Free energy of the lattice gas with at most two particles to a bond on the square lattice with second neighbours

The infinite square lattice with second neighbours has a site at each integer (x,y). Sites that differ by (1,0) or (0,1) share a bond of type 1, and those that differ by (1,−1) or (1,1) share a bond of type 2. Each site holds n = 0 to 2 particles, and cᵢⱼ is 1 if nᵢ + nⱼ > 2 and otherwise 0. The Boltzmann weight has a factor (1 − cᵢⱼ) for each bond of type 1, (2/3)^cᵢⱼ for each bond of type 2 and (3/2)^nᵢ for each site. Bound κ = lim Z^(1/N), where Z sums these weights on a rectangle of N sites with free boundaries. The free energy per site is −kT ln κ.

Bounds are rounded outwards (lower ones down, upper ones up), and the gaps between them come from the printed numbers.

Let λₙ and μₙ be the growth factors of Z per row on an open strip and on a cylinder, with rows of n sites. Building Z column by column instead uses a matrix S that is symmetric, because the weights are mirror symmetric. Rayleigh's principle for S, with half of a strip as trial vector, gives κ^(n−m) ≥ λₙ/λₘ for odd m < n, and tr Sⁿ gives κⁿ ≤ μₙ for even n (Calkin–Wilf).

Each growth factor is the top eigenvalue of a transfer matrix T. Rows equivalent under spatial symmetry form one class. Entry (i, j) sums the weights of all rows of class j that can follow one of class i. Rows that are forbidden, or that nothing can follow, are left out.

Strip of 1, on 0, 1, 2: 4T = [4 6 9; 4 6 0; 4 0 0] has the characteristic factor x³ − 10x² − 36x + 216, so λ₁ ≈ 2.8743.
Strip of 2, on 00, 01, 02, 11: 4T = [4 12 18 9; 4 12 6 9; 4 4 6 0; 4 12 0 9] has the characteristic factor x³ − 31x² + 54x + 1248, so λ₂ ≈ 6.8397.
Cylinder of 2, joined both ways round, on 00, 01, 02, 11: 12T = [12 36 54 27; 12 36 12 27; 12 8 12 0; 12 36 0 27] has the characteristic factor x³ − 87x² + 156x + 34200, so μ₂ ≈ 6.6376.
Strip of 3, on 000, 001, 002, 010, 011, 020, 101, 102, 111, 202: 48T = [48 144 216 72 216 108 108 324 162 243; 48 144 108 72 216 72 108 162 162 0; 48 72 108 48 72 72 0 0 0 0; 48 144 144 72 216 0 108 216 162 108; 48 144 72 72 216 0 108 108 162 0; 48 96 144 0 0 0 48 144 0 108; 48 144 0 72 216 48 108 0 162 0; 48 72 0 48 72 48 0 0 0 0; 48 144 0 72 216 0 108 0 162 0; 48 0 0 32 0 48 0 0 0 0] maps (37, 32, 12, 32, 30, 12, 28, 10, 27, 4) to (30666, 26346, 9936, 26886, 24510, 9792, 23142, 8352, 22566, 3376), so 9792/12 ≤ 48λ₃ ≤ 3376/4. Numerically, λ₃ ≈ 17.225.
Cylinder of 3, on 000, 001, 002, 011, 111: 8T = [8 36 54 54 27; 8 36 24 54 27; 8 16 24 8 0; 8 36 8 54 27; 8 36 0 54 27] maps (56, 52, 16, 50, 49) to (7207, 6727, 2064, 6471, 6343), so 7207/56 ≤ 8μ₃ ≤ 6343/49. Numerically, μ₃ ≈ 16.167.
Cylinder of 4, on 0000, 0001, 0002, 0011, 0101, 0102, 0111, 0202, 1111: 144T = [144 864 1296 1296 648 1944 1944 1458 729; 144 864 756 1296 648 1134 1944 324 729; 144 504 756 432 144 432 216 324 0; 144 864 432 1296 648 648 1944 0 729; 144 864 288 1296 648 432 1944 144 729; 144 504 288 432 144 288 216 144 0; 144 864 144 1296 648 216 1944 0 729; 144 192 288 0 64 192 0 144 0; 144 864 0 1296 648 0 1944 0 729] maps (57, 53, 16, 50, 50, 14, 48, 5, 48) to (334746, 309096, 93852, 295488, 290880, 83448, 284832, 29600, 279504), so 290880/50 ≤ 144μ₄ ≤ 83448/14. Numerically, μ₄ ≈ 40.859.

Each eigenvalue lies between a Rayleigh quotient and the largest ratio (Tv)ᵢ/vᵢ of a positive vector (Collatz–Wielandt), and what follows uses those enclosures unrounded, or the exact values. The table takes the best m, and gives the least gap so far in ln κ over the estimated entropy, Δ ≈ 0.700 per site.
n | m | κ ≥ | κ ≤ | gap/Δ | time
2 | 1 | 2.3796 | 2.5764 | 11% | <0.01 s
3 | 1 | 2.4480 | – | 7.3% | <0.01 s
4 | 3 | 2.5217 | 2.5283 | 0.37% | <0.01 s
5 | 3 | 2.5242 | – | 0.23% | <0.01 s
6 | 5 | 2.52728 | 2.52758 | 0.017% | <0.01 s
7 | 5 | 2.52739 | – | 0.011% | <0.01 s
8 | 7 | 2.527546 | 2.527562 | 0.00090% | 0.04 s
9 | 7 | 2.5275518 | – | 0.00058% | 0.04 s
10 | 9 | 2.52755997 | 2.52756080 | 4.7×10⁻⁵% | 0.8 s
11 | 9 | 2.52756027 | – | 3.0×10⁻⁵% | 0.7 s
12 | 11 | 2.527560727 | 2.527560773 | 2.6×10⁻⁶% | 9 s

The trial vector may also weight the states 0, 1, 2 along each side of the strip: (3, 3, 1) lifts √(λ₃/λ₁) from 2.44802 to 2.52687, and (3, 3, 1) lifts √(λ₅/λ₃) from 2.524201 to 2.527550.

Altogether 0.927254698 ≤ ln κ ≤ 0.927254717. With all weights raised to the powers 1 ∓ 0.0005, μ₁₂ gives κ ≤ 2.527273475 and κ ≤ 2.527848140. As ln κ is convex in that power, chords to κ ≥ 2.527560727 bound its slope, the mean log weight per site: 0.22730 ≤ ⟨ln w⟩ ≤ 0.22742. So the entropy has 0.69983 ≤ ln κ − ⟨ln w⟩ ≤ 0.69996.